Local energies of the spin-½ XXZ comb

Each cell n ∈ ℤ has spins aₙ and bₙ of length ½ (ħ = 1), and

H = Σₙ [−(aˣₙaˣₙ₊₁ + aʸₙaʸₙ₊₁) − 2 aᶻₙaᶻₙ₊₁ + 1.5 (aˣₙbˣₙ + aʸₙbʸₙ) + 3 aᶻₙbᶻₙ].

Bound the ground-state energy per cell, e, by Barta's inequality with Jastrow functions.

Bounds are rounded outwards (lower ones down, upper ones and ⟨H⟩ up), but a fraction's decimal after ≈ is rounded to the nearest. Gaps come from the printed bounds.

Turning every aₙ by π about z leaves no positive off-diagonal element. The ground state is then nonnegative, so for any ψ > 0, e is an average of the local energy Hψ/ψ per cell over configurations, and at least its minimum. A pattern lists the sites in the order a₁, b₁, a₂, … and repeats.

For ψ = 1 the local energy is 0.25 on ↑↑, −2 on ↑↓, −0.875 on ↑↑↑↓, −0.375 on ↑↑↓↑, −1.5 on ↑↓↓↑ and −5/3 on ↑↓↑↓↓↑, and a search of all patterns finds nothing lower than −2.

For ψ = Πₙ u^(2 aᶻₙbᶻₙ) v^(2 bᶻₙaᶻₙ₊₁), lowering aᶻₙ and raising aᶻₙ₊₁ multiplies ψ by u^(−2bᶻₙ + 2bᶻₙ₊₁) v^(−2bᶻₙ₋₁ + 2bᶻₙ); lowering aᶻₙ and raising bᶻₙ, by v^(−2bᶻₙ₋₁ + 2aᶻₙ₊₁) (with the values before the move).

pattern | local energy | at u = 5/14, v = 10/13
↑↑ | 0.25 | 0.2500
↑↓ | −1.25 − 0.75v² | −1.6938
↑↑↑↓ | −0.875 | −0.8750
↑↑↓↑ | −0.375 | −0.3750
↑↓↓↑ | −0.25 − 0.75v⁻² − 0.5u²v⁻² | −1.6253
↑↑↑↓↓↓ | 5/12 − (1/6)u⁻² − (5/12)v⁻² | −1.5942

Each piece of the local energy depends on at most five consecutive spins, so a configuration is a path through overlapping words, and the lowest is a cycle. The table shows a few, including the lowest from a search of them all, the pattern ↑↓, so e ≥ −1145/676 ≈ −1.6938.

For ψ = Πₙ u^(2 aᶻₙbᶻₙ) v^(2 aᶻₙaᶻₙ₊₁) w^(2 bᶻₙaᶻₙ₊₁) t^(2 bᶻₙbᶻₙ₊₁), lowering aᶻₙ and raising aᶻₙ₊₁ multiplies ψ by u^(−2bᶻₙ + 2bᶻₙ₊₁) v^(−2aᶻₙ₋₁ + 2aᶻₙ₊₂) w^(−2bᶻₙ₋₁ + 2bᶻₙ); lowering aᶻₙ and raising bᶻₙ, by v^(−2aᶻₙ₋₁ − 2aᶻₙ₊₁) w^(−2bᶻₙ₋₁ + 2aᶻₙ₊₁) t^(2bᶻₙ₋₁ + 2bᶻₙ₊₁).

pattern | local energy | at u = 5/14, v = 15/16, w = 9/10, t = 9/7
↑↑ | 0.25 | 0.2500
↑↓ | −1.25 − 0.75v⁻²w²t⁻² | −1.66813
↑↑↑↓ | −0.5 − 0.375v⁻²t² | −1.2053
↑↑↓↑ | 0.5 − 0.375v²t⁻² − 0.5v² | −0.1388
↑↑↓↓ | 1.25 − 0.5u⁻²v²w² | −1.5407
↑↓↓↑ | −0.25 − 0.75v²w⁻²t² − 0.5u²v²w⁻² | −1.6645
↑↑↑↑↓↓↓↓ | 0.75 − 0.25u⁻²v⁻² | −1.4800
↑↑↑↓↓↑↓↓ | −0.125(u⁻²v⁻²w² + u²v⁻²w⁻²) − 0.1875(w⁻²t² + t²) | −1.6182

With words of seven spins, the search finds no cycle below the pattern ↑↓, so e ≥ −1.6682.

A matrix-product state of bond dimension 32 gives e ≤ −1.6010. Each row below optimizes one factor for every product of z components of its type and of even degree. Distances count places in the order above. The factors printed above were simplified, so a row of the same type can do better. A gap is the distance to −1.6010 as a fraction of |e| ≈ 1.6010.

products | factors | e ≥ | gap | some lowest patterns | ⟨H⟩ in ψ | time
pairs, distance ≤ 1 | 2 | −1.677 | 4.7% | ↑↓, ↓↑, ↑↓↓↑ | −1.401 | 0.02 s
pairs, distance ≤ 2 | 4 | −1.667 | 4.1% | ↑↓, ↓↑, ↑↑↓↓ | −1.389 | 0.02 s
pairs, distance ≤ 3 | 6 | −1.628 | 1.7% | ↑↓, ↓↑, ↑↑↓↓ | −1.412 | 0.02 s
pairs, distance ≤ 4 | 8 | −1.624 | 1.4% | ↑↓, ↓↑, ↑↑↓↓ | −1.393 | 0.06 s
pairs, distance ≤ 5 | 10 | −1.617 | 1.0% | ↑↓, ↓↑, ↑↑↓↓ | −1.464 | 0.3 s
pairs, distance ≤ 6 | 12 | −1.615 | 0.87% | ↑↓, ↓↑, ↑↑↓↓ | not computed | 0.7 s
degree ≤ 4, distance ≤ 3 | 8 | −1.623 | 1.4% | ↑↓, ↓↑, ↑↓↓↑ | −1.522 | 0.07 s
degree ≤ 4, distance ≤ 4 | 16 | −1.622 | 1.3% | ↑↓, ↓↑, ↑↓↑↓↓↑ | −1.558 | 0.3 s

So local energies and that state give −1.615 ≤ e ≤ −1.6010. The lower bound comes from the optimized factors of the row “pairs, distance ≤ 6”, by a separate certificate that is not printed. For comparison, locally translation-invariant density matrices on eight spins give e ≥ −1.6091 (0.2 s), a gap of 0.0081, which is 1.7 times narrower than the 0.0140 of local energies. Altogether, with those density matrices, −1.6091 ≤ e ≤ −1.6010.